Bounds on the magnetization curve of the spin-1/2 Heisenberg antiferromagnet on the ruby lattice, J = (1, 3/4)

Spins 1/2 sit on the infinite ruby lattice (3.4.6.4). Its 2D cell has six sites (A1 to A6), and A4(0,1) is A4 shifted by (0,1) cells. Each cell's twelve bonds form two symmetry classes:
class 1, J₁ = 1: A1–A3, A1–A6, A2–A4, A2–A5, A3–A6, A4–A5 (making triangles)
class 2, J₂ = 3/4: A1–A2, A1–A4(0,1), A2–A3(−1,0), A3–A5(0,1), A4–A6(−1,0), A5–A6 (making hexagons)
H = Σ J Sᵢ·Sⱼ − h Σ Sᶻᵢ counts each bond once, with ħ = 1. Bound the ground-state energy per site e at every h ≥ 0, and the field h* at which all spins become polarized.

Decimal bounds and ranges are rounded outwards (lower ends down, upper ends up). Gaps and the trial energy's size come from the rounded bounds.

Let c₁, c₂ be the mean of ⟨S·S⟩ over each class, and m that of ⟨Sᶻ⟩. Then e = c₁ + (3/4)c₂ − hm. A piece with total spin T has Tᶻ ≤ T, so any rising line under its levels, plotted against T, is an operator inequality in Tᶻ. Averaged over the piece's symmetry copies, it holds for these means in any state. S₁, S₂, … are a piece's spins as listed, and a sum of spins shares its letter with its quantum number.

The bond A1–A3 has levels −3/4, 1/4 at T = 0, 1, so c₁ ≥ max[−3/4, 2m − 3/4].
The bond A1–A2 likewise gives c₂ ≥ max[−3/4, 2m − 3/4].
(a) On the triangle {A1, A3, A6}, T = S₁+S₂+S₃ gives S₁·S₂ + S₁·S₃ + S₂·S₃ = (1/2)T(T+1) − 9/8. Its lowest level for each T is −3/4, 3/4 at T = 1/2, 3/2, and Tᶻ averages to 3m. So
  3c₁ ≥ max[−3/4, (9/2)m − 3/2].
(b) On the 5-site piece {A1, A2, A4(0,1), A3, A6}, K = S₄+S₅, L = S₂+S₃+K and T = S₁+L give 2S₁·L + S₄·S₅ = T(T+1) − L(L+1) + (1/2)K(K+1) − 3/2. Its lowest level for each T is −11/4, −11/4, 9/4 at T = 1/2, 3/2, 5/2, and Tᶻ averages to 5m. So
  5c₁ + 4c₂ ≥ max[−11/4, 25m − 41/4].

Minimizing e under these, with c₁ ≤ 1/4, c₂ ≤ 1/4 and |m| ≤ 1/2, gives a broken line:
h | optimal c₁, c₂ | optimal m | e ≥
0 to 3/32 | −1/4, −3/8 | 1/6 | −17/32 − (1/6)h
3/32 to 3 | −29/124, −49/124 | 11/62 | −263/496 − (11/62)h
above 3 | 1/4, 1/4 | 1/2 | 7/16 − (1/2)h
As e is concave in h, and its slope is at least −1/2, only the corners need proof, each by a positive combination of the inequalities:
  h = 0: e = (1/16)c₁ + (3/16)(5c₁ + 4c₂) ≥ −1/64 − 33/64 = −17/32
  h = 3/32: e = (1/32)(2c₁ − 3m) + (3/16)(5c₁ + 4c₂) ≥ −1/32 − 33/64 = −35/64
  h = 3: e = (3/4)(c₂ − 2m) + (1/2)(2c₁ − 3m) ≥ −9/16 − 1/2 = −17/16

Trial states give upper bounds. In the cone state the spins have azimuth 0° at A1, 180° at A2, 120° at A3, 300° at A4, 60° at A5, 240° at A6, advancing by 120° and 240° per cell along the axes, and one polar angle θ. So e ≤ −(5/16) sin²θ + (7/16) cos²θ − (1/2)h cos θ, which is least at cos θ = (1/3)h, up to 1.
State 1 has each class-1 triangle at its lowest level with T = Tᶻ = 1/2, shared equally by its sites: c₁ = −1/4, c₂ = 1/36 and m = 1/6, so e ≤ −11/48 − (1/6)h.
State 2 has all spins up: c₁ = 1/4, c₂ = 1/4 and m = 1/2, so e ≤ 7/16 − (1/2)h.

The pieces are added one at a time below. Gaps are relative to 0.312, the size of the trial energy at h = 0. The last column is what the inequalities allow once e is at most the trial energy, before that is rounded.
h | e ≥ from bonds | with (a) | with (b) | e ≤ | gap | m over its saturated value
0 | −1.313 | −0.813 | −0.532 | −0.312 (cone) | 71% | ≤ 0.50
0.5 | −1.313 | −0.813 | −0.619 | −0.333 (cone) | 92% | ≤ 0.59
1 | −1.313 | −0.813 | −0.708 | −0.395 (state 1) | 100% | ≤ 0.67
1.5 | −1.313 | −0.813 | −0.797 | −0.500 (cone) | 95% | ≤ 0.75
2 | −1.313 | −0.896 | −0.886 | −0.645 (cone) | 77% | 0.11 to 0.84
2.5 | −1.313 | −0.980 | −0.974 | −0.833 (cone) | 45% | 0.24 to 0.92

Above h = 3 the lower bound equals the polarized state's energy, so h* ≤ 3. The cone is lower than that state up to h = 3. So h* = 3 exactly.